A Schur complement for the three-state quantum Potts model on a star with three arms

The bonds ⟨ij⟩ are 1–2, 1–3, 1–4. Each site has one of three colours. A bond with equal colours has energy J, and each change of one site's colour has amplitude −h. Enclose the lowest eigenvalue E₀ for
  (a) J = 3; h = 2
  (b) J = 3; h = 1
  (c) J = 4; h = 1

Bounds, including intermediate ones, are rounded outwards (lower ones down, upper ones up). Percentages come from the rounded numbers as printed.

(a) No off-diagonal element is positive, so by Perron–Frobenius some ground state is nonnegative and has every symmetry. Up to the site permutations (2 3 4) and (2 3), and renaming the colours, the amplitudes (with their weights) are ψ₁ on AAAA (3), ψ₂ on AAAB (18), ψ₃ on AABB (18), ψ₄ on AABC (18), ψ₅ on ABBB (6), ψ₆ on ABBC (18). The weight w counts the configurations that share an amplitude. H is symmetric for the squared norm Σ wψ², and ⟨H⟩ = Σ wψ(Hψ)/Σ wψ². On the amplitudes, H acts as
  (Hψ)₁ = 9ψ₁ − 12ψ₂ − 4ψ₅
  (Hψ)₂ = −2ψ₁ + 4ψ₂ − 6ψ₃ − 4ψ₄ − 2ψ₆
  (Hψ)₃ = −6ψ₂ + 3ψ₃ − 4ψ₄ − 2ψ₅ − 4ψ₆
  (Hψ)₄ = −4ψ₂ − 4ψ₃ − ψ₄ − 4ψ₆
  (Hψ)₅ = −2ψ₁ − 6ψ₃ − 2ψ₅ − 6ψ₆
  (Hψ)₆ = −2ψ₂ − 4ψ₃ − 4ψ₄ − 2ψ₅ − 4ψ₆

Single out ψ₆, which has the lowest diagonal entry. Call its index a, and write Hₐₖ for the coefficient of ψₖ in (Hψ)ₐ. The block Q of the other amplitudes has no positive off-diagonal element. So for any positive vector u, it exceeds the diagonal matrix of the ratios dₖ = (Qu)ₖ/uₖ by a sum of squares. Eliminating those amplitudes then proves H ≥ E, if E is below every dₖ and Σₖ HₐₖHₖₐ/(dₖ − E) ≤ Hₐₐ − E. With u = (1, …, 1) the ratios are −7, −8, −9, −9, −10, and E = −14.07 passes:
  4/(−8 + 14.07) + 16/(−9 + 14.07) + 16/(−9 + 14.07) + 12/(−10 + 14.07) ≤ 9.9191 ≤ −4 + 14.07 = 10.07.

With u = (5, 6, 7, 7, 9) the ratios are −63/5, −28/3, −61/7, −59/7, −70/9, and E = −13.52 passes:
  4/(−28/3 + 13.52) + 16/(−61/7 + 13.52) + 16/(−59/7 + 13.52) + 12/(−70/9 + 13.52) ≤ 9.5172 ≤ −4 + 13.52 = 9.52.

For an upper bound, ψ = (4, 5, 6, 6, 8, 8) has Hψ = (−56, −64, −84, −82, −108, −106) and ⟨H⟩ = (−672 − 5760 − 9072 − 8856 − 5184 − 15264)/(48 + 450 + 648 + 648 + 384 + 1152) = −7468/555 ≤ −13.4558. Second-order perturbation theory, Hₐₐ − Σₖ HₐₖHₖₐ/(Hₖₖ − Hₐₐ), gives −4 − 1/2 − 16/7 − 16/3 − 6 ≈ −18.119, provably too low.

Hence −13.52 ≤ E₀ ≤ −13.4558, a gap of 0.48% of the trial energy's depth below the best unsymmetrized configuration (at 0). Numerically (uncertified) E₀ ≈ −13.4623, so the lower bound has 90% of the slack.

(b) Now
  (Hψ)₁ = 9ψ₁ − 6ψ₂ − 2ψ₅
  (Hψ)₂ = −ψ₁ + 5ψ₂ − 3ψ₃ − 2ψ₄ − ψ₆
  (Hψ)₃ = −3ψ₂ + 3ψ₃ − 2ψ₄ − ψ₅ − 2ψ₆
  (Hψ)₄ = −2ψ₂ − 2ψ₃ + ψ₄ − 2ψ₆
  (Hψ)₅ = −ψ₁ − 3ψ₃ − ψ₅ − 3ψ₆
  (Hψ)₆ = −ψ₂ − 2ψ₃ − 2ψ₄ − ψ₅ − 2ψ₆

Single out ψ₆. With u = (1, …, 1) the ratios are 1, −1, −3, −3, −5, and E = −6.56 passes:
  1/(−1 + 6.56) + 4/(−3 + 6.56) + 4/(−3 + 6.56) + 3/(−5 + 6.56) ≤ 4.3502 ≤ −2 + 6.56 = 4.56.

With u = (4, 5, 7, 7, 12) the ratios are −9/2, −14/5, −20/7, −17/7, −37/12, and E = −5.88 passes:
  1/(−14/5 + 5.88) + 4/(−20/7 + 5.88) + 4/(−17/7 + 5.88) + 3/(−37/12 + 5.88) ≤ 3.8796 ≤ −2 + 5.88 = 3.88.

For an upper bound, ψ = (3, 4, 6, 6, 10, 10) has Hψ = (−17, −23, −36, −34, −61, −58) and ⟨H⟩ = (−153 − 1656 − 3888 − 3672 − 3660 − 10440)/(27 + 288 + 648 + 648 + 600 + 1800) = −7823/1337 ≤ −5.8511. Second-order perturbation theory gives −2 − 1/7 − 4/5 − 4/3 − 3 ≈ −7.276, provably too low.

Hence −5.88 ≤ E₀ ≤ −5.8511, a gap of 0.49% of the trial energy's depth below the best unsymmetrized configuration (at 0). Numerically E₀ ≈ −5.8545, so the lower bound has 88% of the slack.

(c) Now
  (Hψ)₁ = 12ψ₁ − 6ψ₂ − 2ψ₅
  (Hψ)₂ = −ψ₁ + 7ψ₂ − 3ψ₃ − 2ψ₄ − ψ₆
  (Hψ)₃ = −3ψ₂ + 4ψ₃ − 2ψ₄ − ψ₅ − 2ψ₆
  (Hψ)₄ = −2ψ₂ − 2ψ₃ + 2ψ₄ − 2ψ₆
  (Hψ)₅ = −ψ₁ − 3ψ₃ − ψ₅ − 3ψ₆
  (Hψ)₆ = −ψ₂ − 2ψ₃ − 2ψ₄ − ψ₅ − 2ψ₆

Single out ψ₆. With u = (1, …, 1) the ratios are 4, 1, −2, −2, −5, and E = −6.34 passes:
  1/(1 + 6.34) + 4/(−2 + 6.34) + 4/(−2 + 6.34) + 3/(−5 + 6.34) ≤ 4.2184 ≤ −2 + 6.34 = 4.34.

With u = (3, 3, 5, 5, 10) the ratios are −2/3, −7/3, −9/5, −6/5, −14/5, and E = −5.47 passes:
  1/(−7/3 + 5.47) + 4/(−9/5 + 5.47) + 4/(−6/5 + 5.47) + 3/(−14/5 + 5.47) ≤ 3.4691 ≤ −2 + 5.47 = 3.47.

For an upper bound, ψ = (3, 4, 7, 6, 14, 13) has Hψ = (−16, −21, −36, −36, −77, −70) and ⟨H⟩ = (−144 − 1512 − 4536 − 3888 − 6468 − 16380)/(27 + 288 + 882 + 648 + 1176 + 3042) ≤ −5.4309. Second-order perturbation theory gives −2 − 1/9 − 2/3 − 1 − 3 ≈ −6.778, provably too low.

Hence −5.47 ≤ E₀ ≤ −5.4309, a gap of 0.72% of the trial energy's depth below the best unsymmetrized configuration (at 0). Numerically E₀ ≈ −5.4361, so the lower bound has 87% of the slack.